Hydrogen in a quarter ball: hypervirial bounds

In atomic units, H = −½∇² − 1/r acts in the 3D continuum region r < 3, 0 < φ < π/2, with ψ = 0 at r = 3 and ψ = 0 on the flat part of the boundary. Use moments of the density to locate E, the lowest level with the angular factor sin²θ sin 2φ, and its force on the wall at r = R = 3, meaning −∂E/∂R at fixed potential. Levels are counted within that sector.

Bounds, including intermediate ones, are rounded outwards (lower ones down, upper ones up), and the e at which the search starts is rounded down. Gaps come from the printed numbers.

With r = 3x and e = 18E, u = r × (radial function) obeys −u″ + Qu = eu, where Q = 6/x² − 6/x. Let ∫u² dx = 1 and w = u′(1)². For g(0) = 0, the commutator with g∂ + ∂g gives ⟨Dg⟩ = g(1)w, where Dg = ½g‴ + 2(e − Q)g′ − Q′g. So
  g = x: w = 2e + 6⟨1/x⟩
  g = x²: w = 4e⟨x⟩ − 12⟨1/x⟩ + 18
  g = x³: w = 6e⟨x²⟩ − 21 + 30⟨x⟩
  g = x⁴: w = 8e⟨x³⟩ − 24⟨x⟩ + 42⟨x²⟩
  g = x⁵: w = 10e⟨x⁴⟩ − 18⟨x²⟩ + 54⟨x³⟩
  g = x⁶: w = 12e⟨x⁵⟩ + 66⟨x⁴⟩
  g = x⁷: w = 14e⟨x⁶⟩ + 33⟨x⁴⟩ + 78⟨x⁵⟩
  g = x⁸: w = 16e⟨x⁷⟩ + 84⟨x⁵⟩ + 90⟨x⁶⟩
If Dg > 0 inside and g(1) ≤ 0, the two sides have opposite signs, so no level has that e. Dg is linear in e, so checking two energies excludes all between. The windows below are placed knowing the levels, from local-energy bounds.

Removing the wall at r = 3 lowers every level, to the Coulomb level n = 2 + 1 = 3, so E ≥ −1²/(2·3²) ≥ −0.05556. The search therefore starts at e = −2.

g = x − 3x² + 2x³ has g(1) = 0 and
  x·Dg = e(2x − 12x² + 12x³) + 42 − 96x + 60x².
At e = −2 that is 42 − 100x + 84x² − 24x³, whose coefficients of x^j(1 − x)^(3 − j) are 42, 26, 10, 2.
At e = 10 that is 42 − 76x − 60x² + 120x³, which stays above 0.19 on 0 < x < 1, coming closest near x = 0.66.
This excludes −2 ≤ e ≤ 10.

g = x − 5x³ + 4x⁴ has g(1) = 0 and
  x·Dg = e(2x − 30x³ + 32x⁴) + 6 + 105x − 246x² + 168x³.
At e = 10 that is 6 + 125x − 246x² − 132x³ + 320x⁴, which stays above 4 on 0 < x < 1, coming closest near x = 0.67.
At e = 13 that is 6 + 131x − 246x² − 222x³ + 416x⁴, which stays above 0.39 on 0 < x < 1, coming closest near x = 0.67.
This excludes 10 ≤ e ≤ 13.

g = 2x − 16x² + 63x³ − 116x⁴ + 95x⁵ − 28x⁶ has g(1) = 0 and
  x·Dg = e(4x − 64x² + 378x³ − 928x⁴ + 950x⁵ − 336x⁶) + 204 − 1611x + 4674x² − 6582x³ + 5130x⁴ − 1848x⁵.
At e = 13 that is 204 − 1559x + 3842x² − 1668x³ − 6934x⁴ + 10502x⁵ − 4368x⁶, which stays above 0.3 on 0 < x < 1, coming closest near x = 0.38.
At e = 18 that is 204 − 1539x + 3522x² + 222x³ − 11574x⁴ + 15252x⁵ − 6048x⁶, which stays above 0.094 on 0 < x < 1, coming closest near x = 0.63.
This excludes 13 ≤ e ≤ 18.

g = x − 14x² + 102x³ − 405x⁴ + 867x⁵ − 998x⁶ + 582x⁷ − 135x⁸ has g(1) = 0 and
  x·Dg = e(2x − 56x² + 612x³ − 3240x⁴ + 8670x⁵ − 11976x⁶ + 8148x⁷ − 2160x⁸) + 174 − 2394x + 12780x² − 32616x³ + 46818x⁴ − 46662x⁵ + 34056x⁶ − 12150x⁷.
At e = 35 that is 174 − 2324x + 10820x² − 11196x³ − 66582x⁴ + 256788x⁵ − 385104x⁶ + 273030x⁷ − 75600x⁸, which stays above 0.29 on 0 < x < 1, coming closest near x = 0.74.
At e = 44 that is 174 − 2306x + 10316x² − 5688x³ − 95742x⁴ + 334818x⁵ − 492888x⁶ + 346362x⁷ − 95040x⁸, which stays above 0.86 on 0 < x < 1, coming closest near x = 0.46.
This excludes 35 ≤ e ≤ 44.

Local-energy bounds show that the lowest level is the only one between e = 18 and 35, with the next Δ ≈ 47.1 higher. For each degree of g, linear programs extend chains of excluded windows inwards from those two values until the steps become small, each aimed part of the way to the known level and checked exactly. On what is left, any g with g(1) = 1 puts w between the extremes of Dg.
degree | new windows | e ≥ | e ≤ | gap/Δ | w ≥ | w ≤ | seconds
4 | 0 | 18 | 35 | 0.36 | 45 | 82 | 0.06
6 | 2 | 19 | 35 | 0.34 | 48 | 81 | 0.1
8 | 12 | 22.4 | 24.2 | 0.038 | 54.9 | 58.5 | 0.3
10 | 13 | 23.21 | 23.35 | 0.0030 | 56.52 | 56.80 | 0.4
12 | 13 | 23.2667 | 23.2733 | 1.4e-4 | 56.637 | 56.651 | 0.6
14 | 12 | 23.27035 | 23.27059 | 5.1e-6 | 56.64431 | 56.64481 | 0.6
The best of these give 1.292797 ≤ E ≤ 1.292811, and the force w/(2R³) = w/54 lies between 1.0489687 and 1.0489780.

The eigenfunction has e ≈ 23.27, ⟨1/x⟩ ≈ 1.684, ⟨x⟩ ≈ 0.6323 and ⟨x²⟩ ≈ 0.4203 (uncertified), so the first relation reads w ≈ 46.54 + 10.10 ≈ 56.6.